Barta bounds for the 1sσ level of PN²¹⁺ at R = 0.3

An electron in ℝ³ has H = −½Δ − 15/r_A − 7/r_B in atomic units, with A and B fixed 0.3 apart. With ξ = (r_A+r_B)/0.3 and η = (r_B−r_A)/0.3, 1sσ is f(ξ)g(η), where f has no node and g has no node. We enclose its energy E without any integral.

Bounds are rounded outwards (lower ones down, upper ones up). Gaps come from the printed bounds.

The atomic ψ = exp(−15r_A) has Hψ/ψ = −225/2 − 7/r_B, which has no floor. With both cusps, exp(−15r_A − 7r_B) has Hψ/ψ = −137 − 105cos θ, where AB subtends θ at the electron, so −242 ≤ E ≤ −32.

For E = −(200/9)p², 2r_Ar_B(H−E) acts on fg as the sum of
X = −(ξ²−1)∂² − 2ξ∂ + p²(ξ²−1) − 6.6ξ and Y = −(1−η²)∂² + 2η∂ + p²(1−η²) − 2.4η.
X's lowest eigenvalue α and Y's lowest β grow with p and cancel at 1sσ, so α + β ≥ 0 at some p proves E ≥ −(200/9)p². By Barta's inequality they lie within the ranges of Xf/f and Yg/g for positive trial functions.

From below, take p = 2.49, t = (ξ−1)/(ξ+1) in [0,1), and f = (ξ+1)^(0.33) e^(−2.49ξ)h(t). Then Xf/f has the term (4.98×1.33 − 6.6)ξ ≥ 0.0234, and the rest is −1.9734 − 0.1089t − [t(1−t)²h″ + (1 − 11.3t + 0.34t²)h′]/h. Put h = exp(∫v dt) with v = 0.01. That makes the rest
−1.9834 + 0.004t − 0.0032t² − 0.0001t³,
whose turning and end values are −1.9834 at t = 0, −1.9822 at 0.61 and −1.9827 at 1. Adding the ξ term's 0.0234, α ≥ −1.960.
Put g = exp(∫v dη) with v = 1.65 + 0.99η − 0.45η². Then Yg/g = 6.2001 − 2.4η − 6.2001η² − (1−η²)(3.7125 + 2.367η − 0.5049η² − 0.891η³ + 0.2025η⁴) + 2η(1.65 + 0.99η − 0.45η²)
= 2.4876 − 1.467η − 0.0027η² + 2.358η³ − 0.7074η⁴ − 0.891η⁵ + 0.2025η⁶,
whose turning and end values are 1.9800 at η = −1, 2.9215 at −0.45, 1.9642 at 0.61, 2.0015 at 0.90 and 1.9800 at 1. So β ≥ 1.964, α + β ≥ 0.004, and E ≥ −(200/9)(2.49)² ≥ −137.8. Here and below, coefficients are shown rounded, but each step and value uses the exact ones.

From above, take p = 2.47, and f = (ξ+1)^(0.33) e^(−2.47ξ)h(t). Then Xf/f has the term (4.94×1.33 − 6.6)ξ ≤ −0.0298, and the rest is −1.9602 − 0.1089t − [t(1−t)²h″ + (1 − 11.22t + 0.34t²)h′]/h. Put h = exp(∫v dt) with v = 0.01. That makes the rest
−1.9702 + 0.0032t − 0.0032t² − 0.0001t³,
whose turning and end values are −1.9702 at t = 0, −1.9694 at 0.49 and −1.9703 at 1. Adding the ξ term's −0.0298, α ≤ −1.999.
Put g = exp(∫v dη) with v = 1.94 + 0.37η − 0.12η². Then Yg/g = 6.1009 − 2.4η − 6.1009η² − (1−η²)(4.1336 + 1.1956η − 0.3287η² − 0.0888η³ + 0.0144η⁴) + 2η(1.94 + 0.37η − 0.12η²)
= 1.9673 + 0.2844η − 0.8986η² + 1.0444η³ − 0.3431η⁴ − 0.0888η⁵ + 0.0144η⁶,
whose turning and end values are −0.5000 at η = −1, 1.9972 at 0.27, 1.9887 at 0.73, 1.9887 at 0.75 and 1.9800 at 1. So β ≤ 1.998, α + β ≤ −0.001, and E ≤ −(200/9)(2.47)² ≤ −135.57.

At p = 2.49, α's floor −1.960 becomes −2.06 without the coefficient 0.01. At p = 2.49, β's floor 1.964 becomes −1.32 without the coefficient 1.65, 0.00 without the coefficient 0.99 and 1.08 without the coefficient −0.45. Without (ξ+1)^(0.33), Xf/f would fall like −1.62ξ and give no bound.

Tuning p and the polynomials in the two exponents, of the listed degrees in t and η, gives these bounds on E. It starts from a fit to the finite-difference results below. The slack is how far the floors lie under α and β at the true p.
degrees | lower | upper | gap/(−E) | slack under α, β | time
0, 0 | −432 | −73 | 264% | 0.1, 4 | 5 ms
0, 1 | −243 | −134 | 80% | 0.1, 2 | 30 ms
1, 2 | −143.7 | −135.6 | 5.9% | 0.0003, 0.3 | 80 ms
1, 3 | −137.4 | −135.9 | 1.1% | 0.0003, 0.05 | 80 ms
2, 4 | −136.36 | −136.10 | 0.19% | 2×10⁻⁶, 0.006 | 0.1 s
3, 6 | −136.218 | −136.180 | 0.028% | <10⁻⁶, 0.0008 | 0.2 s
4, 8 | −136.2004 | −136.1963 | 0.0030% | <10⁻⁶, 8×10⁻⁵ | 0.1 s

Finite differences, uncertified, give E ≈ −136.198 and α = −β ≈ −1.992. At degree 3, the best Yg/g touches its floor at −1.00 (weight 0.02), 0.63 (weight 0.59) and 1.00 (weight 0.39), the weights being the Lagrange multipliers of the search for the highest floor. As a distribution these have ⟨η⟩ = 0.74 and ⟨η²⟩ = 0.64, against the true 0.76 and 0.64.